The order of the low levels of two electrons on charges 1/2, 3/2, 1/2, 1/2 and 1/2 (centred tetrahedron, R = 2.5 bohr)

Two electrons move in the continuum around fixed point charges: X(2), X(3), X(4) and X(5) form a regular tetrahedron, at a distance R from X(1) at its centre, where R = 2.5. In atomic units Ĥ = h₁ + h₂ + 1/r₁₂, with h = −∇²/2 − (1/2)/r_X(1) − (3/2)/r_X(2) − (1/2)/r_X(3) − (1/2)/r_X(4) − (1/2)/r_X(5). Energies omit the Coulomb energy among the centres, 3·(1/4)/2.5 + (3/4)/2.5 + 3·(1/4)/4.082 + 3·(3/4)/4.082 ≈ 1.335. The point group is C3v, with X(1) at (0, 0, 0.71), X(2) at (0, 0, −1.79) and X(3) at (2.36, 0, 1.55) and the others placed by symmetry. Levels are numbered 1¹A₁, 2¹A₁, … in each sector. How much of their order can be proved?

Bounds are rounded outwards (lower ones down, upper ones up). Gaps come from the printed numbers.

The states of h below −0.311 are counted by the eigenvalues above 1 of its Birman–Schwinger kernel. Expanding that in 1425 Sturmians, with a bound on the rest, shows that eigenvalue number 28 is at most 0.955, so there are only 27: 10×a₁ + 8×e + a₂. Gaussian orbitals |i⟩ approximate those, and 2×e + 3×a₁ more allow for correlation. Bounds on their residuals prove h ≥ Σ eᵢ|i⟩⟨i| − 0.311(1 − P), where P projects on all 34. These are the main ones used below, with their radius about the centre of charge, their mean inverse distance from each kind of centre (which shows where they sit) and their e:

orbital | √⟨r²⟩ | ⟨1/r_X(1)⟩ | ⟨1/r_X(2)⟩ | ⟨1/r_X(3)⟩ | e
1a₁ | 2.01 | 0.44 | 1.46 | 0.25 | −1.7059
2a₁ | 2.21 | 0.74 | 0.45 | 0.40 | −1.1369
1e | 2.95 | 0.41 | 0.35 | 0.36 | −0.8692
3a₁ | 3.74 | 0.41 | 0.36 | 0.29 | −0.7114
4a₁ | 3.7 | 0.33 | 0.40 | 0.27 | −0.6646
2e | 3.6 | 0.31 | 0.37 | 0.31 | −0.6516

Without repulsion a configuration has its bare energy, the sum of its e. A state with an electron outside P is only known to lie above −1.7059 − 0.311 = −2.0169, a ceiling on every bound from these orbitals. Bazley's projection restores part of the repulsion: by Cauchy–Schwarz, 1/r₁₂ is at least the operator that is (Q r₁₂ Q)⁻¹ on a set Q of configurations and 0 elsewhere, so that replacement lowers every level. Here Q holds all 1156 products, and the true Ĥ in the same space gives upper bounds (41 s). Each gap is relative to the level's distance below the one-electron ion at −1.706.

level | leading configuration (uncertified) | its bare energy | lower | upper | gap
1¹A₁ | (1a₁)² 72% | −1.7059 − 1.7059 = −3.4118 | −2.712 | −2.678 | 3.5%
1³A₁ | 1a₁ 2a₁ 95% | −1.7059 − 1.1369 = −2.8428 | −2.519 | −2.514 | 0.62%
2¹A₁ | 1a₁ 2a₁ 62% | −1.7059 − 1.1369 = −2.8428 | −2.432 | −2.402 | 4.3%
1³E | 1a₁ 1e 89% | −1.7059 − 0.8692 = −2.5751 | −2.281 | −2.276 | 0.88%
1¹E | 1a₁ 1e 84% | −1.7059 − 0.8692 = −2.5751 | −2.272 | −2.265 | 1.3%
2³A₁ | 1a₁ 3a₁ 75% | −1.7059 − 0.7114 = −2.4173 | −2.140 | −2.132 | 1.9%
3¹A₁ | 1a₁ 3a₁ 61% | −1.7059 − 0.7114 = −2.4173 | −2.118 | −2.106 | 3.0%
3³A₁ | 1a₁ 4a₁ 83% | −1.7059 − 0.6646 = −2.3705 | −2.101 | −2.097 | 1.0%
4¹A₁ | 1a₁ 4a₁ 54% | −1.7059 − 0.6646 = −2.3705 | −2.078 | −2.064 | 3.9%
2³E | 1a₁ 2e 72% | −1.7059 − 0.6516 = −2.3575 | −2.062 | −2.054 | 2.3%
2¹E | 1a₁ 2e 44% | −1.7059 − 0.6516 = −2.3575 | −2.049 | −2.039 | 3.0%

The same calculation puts every other level at −2.030 or above, so exactly 4·1 + 2·2 + 3·3 + 2·6 = 29 states lie lower, counting each level's spin and spatial degeneracy. The proved order is 1¹A₁ < 1³A₁ < 2¹A₁ < 1³E < 1¹E < 2³A₁ < 3¹A₁ < 3³A₁ < 4¹A₁ < 2³E < 2¹E.

Separate Temple–Lehmann bounds with correlated Gaussians narrow 1¹A₁ to [−2.683211, −2.682986], 1³A₁ to [−2.5149229, −2.5148334], 2¹A₁ to [−2.40794, −2.40713] and 1³E to [−2.278248, −2.277865].

Where one configuration makes up at least half of both a triplet and a singlet of the same symmetry, the best of these enclosures test Hund's rule. The means are those of the pure configuration in each spin:

configuration | levels | ⟨r₁₂⟩ | ⟨1/r₁₂⟩ | singlet − triplet | lower level
1a₁ 2a₁ | 1³A₁, 2¹A₁ | 3.25, 2.97 | 0.352, 0.461 | [0.1068934, 0.1077929] | triplet
1a₁ 1e | 1³E, 1¹E | 3.49, 3.33 | 0.334, 0.376 | [0.005865, 0.013248] | triplet
1a₁ 3a₁ | 2³A₁, 3¹A₁ | 3.91, 3.77 | 0.324, 0.385 | [0.014, 0.034] | triplet
1a₁ 4a₁ | 3³A₁, 4¹A₁ | 3.93, 3.88 | 0.302, 0.366 | [0.019, 0.037] | triplet